Free energy of the spin-½ Heisenberg antiferromagnet in a field on the diamond lattice with two types of bond at T = 4

The infinite diamond lattice has sites A and B in each cell (x,y,z). With a bare letter meaning cell 0, the bonds of type 1 are the translates of A–B and A–B(−1,0,0); those of type 2 are the translates of A–B(0,−1,0) and A–B(0,0,−1). Each site has Pauli matrices σ = (X, Y, Z), and H is the sum of σᵢ·σⱼ over bonds of type 1, (1/2) σᵢ·σⱼ over bonds of type 2 and −Zᵢ over sites. Bound f = −T ln tr e^(−H/T) per site.

Bounds are rounded outwards (lower ones down, upper ones up). Gaps and their scale Δ come from the printed numbers, and Δ is rounded up.

Cover the lattice with copies of a tile of N sites. The product of their Gibbs states gives Nf ≤ −T ln tr e^(−H_tile/T) + ⟨cut bonds⟩ (Gibbs–Bogoliubov).

The tile 1 = A, 2 = B has these levels, with Sᶻ = ΣZᵢ/2.
total spin 0: −3
total spin 1: 1
These are without the field, which adds −2 Sᶻ.
The trace is e^(3/4) + e^(1/4) + e^(−1/4) + e^(−3/4) ≈ 4.6522, and the cut bonds add 0.0609, so f ≤ −3.0442.

The tile 1 = B(−1,0,0), 2 = A, 3 = B, 4 = A(1,0,0), repeated by (2,0,0), (0,1,0) and (0,0,1), has these levels.
total spin 0: −3 − 2√3, −3 + 2√3
total spin 1: −1 − 2√2, −1, −1 + 2√2
total spin 2: 3
These are without the field, which adds −2 Sᶻ.
The trace is e^(1.62) + e^(1.46) + e^(0.96) + e^(3/4) + e^(0.46) + … ≈ 23.637, and the cut bonds add 0.0865, so f ≤ −3.1411.

The tile 1 = A(−1,0,0), 2 = B(−1,0,0), 3 = A, 4 = B, 5 = A(1,0,0), 6 = B(1,0,0), repeated by (3,0,0), (0,1,0) and (0,0,1), has these levels.
total spin 0: the characteristic polynomial has the factor E⁴ + 12E³ + 6E² − 148E − 63, and the levels are −9.974, −4.741, −3, −0.424, 3.140
total spin 1: −8.008, −5.686, −4.057, −3.491, −1.941, 0.172, 1.529, 2.627, 3.855
total spin 2: 1 − 2√3, −1, 1, 3, 1 + 2√3
total spin 3: 5
These are without the field, which adds −2 Sᶻ.
With them unrounded, the trace is e^(2.50) + e^(2.49) + e^(2.00) + e^(1.92) + e^(1.62) + … ≈ 120.03, and the cut bonds add 0.1014, so f ≤ −3.1749.

These are the bounds from the tiles found to keep the most squared coupling, with times that leave out that search.
N | bonds kept | f ≤ | time
2 | 1 of 4 | −3.0442 | 0.01 s
4 | 3 of 8 | −3.1411 | 0.01 s
6 | 5 of 12 | −3.1749 | 0.02 s
8 | 7 of 16 | −3.1913 | 0.03 s
10 | 9 of 20 | −3.2011 | 0.1 s
12 | 11 of 24 | −3.2077 | 3 s

Now order the sites by z, then y, then x, then letter. Give each a shield, a few earlier sites, and let h be its bonds to earlier sites plus its field. By strong subadditivity, f is at least the mean over sites of ⟨h⟩ − T[S(site and shield) − S(shield)]. Each term alone is at least −T ln λmax(R), where R is e^(−h/T) traced over the site.
A has the earlier neighbours B(−1,0,0), B(0,−1,0), B(0,0,−1), and R has eigenvalues 2.085, 2.152, 2.173, 2.305, 2.434, 2.504, 2.695, 2.883. Its shield then grows by B(1,−1,0), B(1,0,−1).
B has the earlier neighbour A, and R has eigenvalues 2.152, 2.434. Its shield then grows by B(1,−1,0), B(1,0,−1), B(0,1,−1), B(−1,0,0).
So −2 ln(2.883 × 2.434) gives f ≥ −3.90. The Markov entropy decomposition instead minimizes that mean over density matrices that agree wherever their images under H's symmetries overlap, with shields grown to k sites. Its gap to the best tiling's f ≤ −3.2077 is given relative to Δ = 0.576, the most that the best lower bound lets f lie below −T ln 2.
k | unknown averages | f ≥ | gap/Δ | time
1 | 27 | −3.4862 | 48% | 0.2 s
2 | 33 | −3.4000 | 33% | 0.1 s
3 | 44 | −3.3937 | 32% | 0.2 s
4 | 251 | −3.3591 | 26% | 0.7 s
5 | 756 | −3.3483 | 24% | 3 s

These are some uncertified averages in the density matrices that attain those bounds, with a dash where none of them holds the sites.
average | k = 1 | k = 2 | k = 5
⟨XX⟩ on A, B | −0.309 | −0.299 | −0.280
⟨ZZ⟩ on A, B | −0.290 | −0.279 | −0.261
⟨XX⟩ on A, B(0,−1,0) | −0.259 | −0.188 | −0.136
⟨ZZ⟩ on A, B(0,−1,0) | −0.238 | −0.170 | −0.120
⟨Z⟩ on A | 0.108 | 0.112 | 0.115
⟨ZZ⟩ on B(−1,0,0), B(0,−1,0) | 0.324 | 0.112 | 0.051
⟨ZZ⟩ on B(0,−1,0), B(0,0,−1) | 0.327 | 0.333 | 0.058
⟨ZZ⟩ on A, B(1,−1,0) | – | −0.238 | −0.024

For comparison, the high-temperature series −T ln 2 − (19/8)T⁻¹ + (3/8)T⁻² + (79/192)T⁻³ is no bound. It is set beside the bounds on f here.
T | k = 4 ≥ | tiles ≤ | series
16 | −11.238 | −11.205 | −11.237
8 | −5.839 | −5.771 | −5.835
4 | −3.360 | −3.207 | −3.336
2 | −2.537 | −2.162 | −2.429
1 | −2.589 | −1.855 | −2.282